Exactly solvable pieces for the SU(3) Heisenberg model on a modulated square lattice, J = (1, 2/3, 1/2)

SU(3) spins, each with three colours, sit on an infinite square lattice with a periodic pattern of couplings. Its 2D cell has eight sites (A1 to A4, B1 to B4), and B2(−1,0) is B2 shifted by (−1,0) cells. Each cell's 16 bonds form three symmetry classes:
class 1, J₁ = 1: A1–A2, A1–A4, A2–A3, A3–A4 (making squares)
class 2, J₂ = 2/3: A1–B2(−1,0), A1–B3, A2–B1, A2–B4(0,−1), A3–B2, A3–B3(1,0), A4–B1(0,1), A4–B4 (making squares)
class 3, J₃ = 1/2: B1–B2(−1,−1), B1–B3, B2–B4, B3–B4(−1,−1) (making squares)
H = Σ J Pᵢⱼ counts each bond once, and Pᵢⱼ swaps two sites' colours. Bound the ground-state energy per site, e.

Decimal bounds are rounded outwards (lower ones down, upper ones up). Gaps and percentages come from the printed numbers.

Let pₖ be the mean of ⟨P⟩ over class k. The classes have 1/2, 1 and 1/2 bonds per site, so e = (1/2)p₁ + (2/3)p₂ + (1/4)p₃. An operator inequality on a small piece, averaged over its symmetry copies, constrains p₁, p₂ and p₃ in any state. Minimizing e under such constraints gives a lower bound. A piece's sites are numbered as listed. The sum C of all swaps within a set equals Σ (column − row) over the boxes of its Young diagram, which has at most three rows, and subsets' diagrams combine by the Littlewood–Richardson rule. Diagrams are given by row lengths, in the order of the C terms.

Single bonds allow −1 ≤ p₁, p₂, p₃ ≤ 1, so e ≥ −17/12, with the optimum p = (−1, −1, −1).

Stars.
(a) On the three-arm star {B1, A2, B3, B2(−1,−1)}, P₁₂+P₁₃+P₁₄ = C(1…4) − C(2…4) has minimum −2, at [2,1,1] [2,1] (C = −2, 0), and next −1, at [3,1] [3] (C = 2, 3). Its bonds 1–2 (class 2) and 1–3, 1–4 (class 3) give p₂ + 2p₃ ≥ −2, which the last optimum's −3 violates.
(b) On the four-arm star {A1, A2, A4, B3, B2(−1,0)}, P₁₂+P₁₃+P₁₄+P₁₅ = C(1…5) − C(2…5) has minimum −2, at [2,2,1] [2,2] (C = −2, 0) and [3,1,1] [3,1] (C = 0, 2), and next −1, at [4,1] [4] (C = 5, 6). Its bonds 1–2, 1–3 (class 1) and 1–4, 1–5 (class 2) give 2p₁ + 2p₂ ≥ −2, which the last optimum's −4 violates.
(c) The four-arm star {B1, A2, B3, A4(0,−1), B2(−1,−1)} has the levels of (b). Its bonds 1–2, 1–4 (class 2) and 1–3, 1–5 (class 3) give 2p₂ + 2p₃ ≥ −2, which the last optimum's −4 violates.
By (a), (b) and (c), e = (1/12)(p₂ + 2p₃) + (1/4)(2p₁ + 2p₂) + (1/24)(2p₂ + 2p₃) ≥ −1/6 − 1/2 − 1/12 = −3/4, now at p = (−1, 0, −1).

Complete multipartite pieces.
(d) On the square {A1, A3, A2, A4} (opposite corners first), P₁₃+P₁₄+P₂₃+P₂₄ = C(1…4) − C(3,4) − C(1,2) has minimum −2, at [2,1,1] [2] [1,1] (C = −2, 1, −1) and [2,2] [2] [2] (C = 0, 1, 1), up to swapping like groups of sites, and next 0, for example at [2,1,1] [1,1] [1,1] (C = −2, −1, −1). Its four bonds of class 1 give 4p₁ ≥ −2, which the last optimum's −4 violates.
By (b), (c) and (d), e = (5/24)(2p₁ + 2p₂) + (1/8)(2p₂ + 2p₃) + (1/48)(4p₁) ≥ −5/12 − 1/4 − 1/24 = −17/24, now at p = (−1/2, −1/2, −1/2).

Trial states give upper bounds.
A group of n sites, antisymmetrized in n colours, has P = −1 inside. Between groups of n and m sites with s colours in common, ⟨P⟩ = s/(nm).
Colour {A1, A4} with 1,2, {A2, A3} with 1,3, {B1, B2(−1,−1)} with 1,2, {B3, B4(−1,−1)} with 1,3, {A1(0,1), A4(0,1)} with 1,3, {A2(0,1), A3(0,1)} with 1,2, {B1(0,1), B2(−1,0)} with 1,3 and {B3(0,1), B4(−1,0)} with 1,2, and repeat by (1,1) and (1,−1). Then p₁ = (4 × (−1) + 4 × 1/4)/8 = −3/8, p₂ = 1/4 and p₃ = (4 × (−1) + 4 × 1/4)/8 = −3/8, so e ≤ −11/96 < −0.1145.
Colour {A1, A4, B4} with 1,2,3, {A2, A3, B2} with 1,2,3 and {B1, B3} with 1,2, and repeat in every cell. Then p₁ = (2 × (−1) + 2 × 1/3)/4 = −1/3, p₂ = (2 × (−1) + 6 × 1/3)/8 = 0 and p₃ = (−1 + 3 × 1/3)/4 = 0, so e ≤ −1/6 < −0.1666.
Random colours have e = 17/36, and the second state gains 23/36 on that.

Each row keeps the pieces above it, except in the last column. Gaps run from the exact fractions above to the −1/6 of the second state, relative to that gain.
pieces added | inequalities kept for these pieces (the strongest for each left side) | e ≥ | gap | e ≥ from these and single bonds
single bonds | 6 | −1.4167 | 196% | −1.4167
stars | 9 | −0.7500 | 91% | −0.7500
complete multipartite pieces | 4 | −0.7084 | 85% | −0.7084
The last column also rests on:
  p₁ + 2p₂ + p₃ ≥ −2, from equal weights on the square {A1, B1, A2, B3} (opposite corners first)
  4p₂ ≥ −2, from equal weights on the square {A1, A3(−1,0), B3, B2(−1,0)} (opposite corners first)
  for complete multipartite pieces, e = (1/16)(4p₁) + (1/4)(p₁ + 2p₂ + p₃) + (1/24)(4p₂) ≥ −1/8 − 1/2 − 1/12 = −17/24
Of the inequalities kept in all rows together, seven aren't printed above, as no bound in the table needs them.

So −0.7084 ≤ e ≤ −0.1666. The second state leaves slack 4/3 in (b), 2 in (c) and 2/3 in (d). Multiplied by 5/24, 1/8 and 1/48, that is 51%, 46% and 3% of the gap of 13/24. With e ≤ −1/6, single bonds and the lettered inequalities force p₁ ≥ −0.500; p₂ ≤ 0.500.

With unweighted pieces alone, the bound depends on the number of colours as follows:
colours | inequalities that decide | e ≥
2 | p₂ + 2p₃ ≥ −1 (three-arm star); 2p₁ + 2p₂ ≥ −1 (four-arm star); 2p₂ + 2p₃ ≥ −1 (four-arm star) | −3/8
3 | 2p₁ + 2p₂ ≥ −2 (four-arm star); 2p₂ + 2p₃ ≥ −2 (four-arm star); 4p₁ ≥ −2 (square) | −17/24
4 | p₃ ≥ −1 (bond); 2p₁ + 2p₂ ≥ −3 (four-arm star); 2p₂ + 2p₃ ≥ −3 (four-arm star) | −13/12
5, 6 or 8 | p₁ ≥ −1 (bond); p₂ ≥ −1 (bond); p₃ ≥ −1 (bond) | −17/12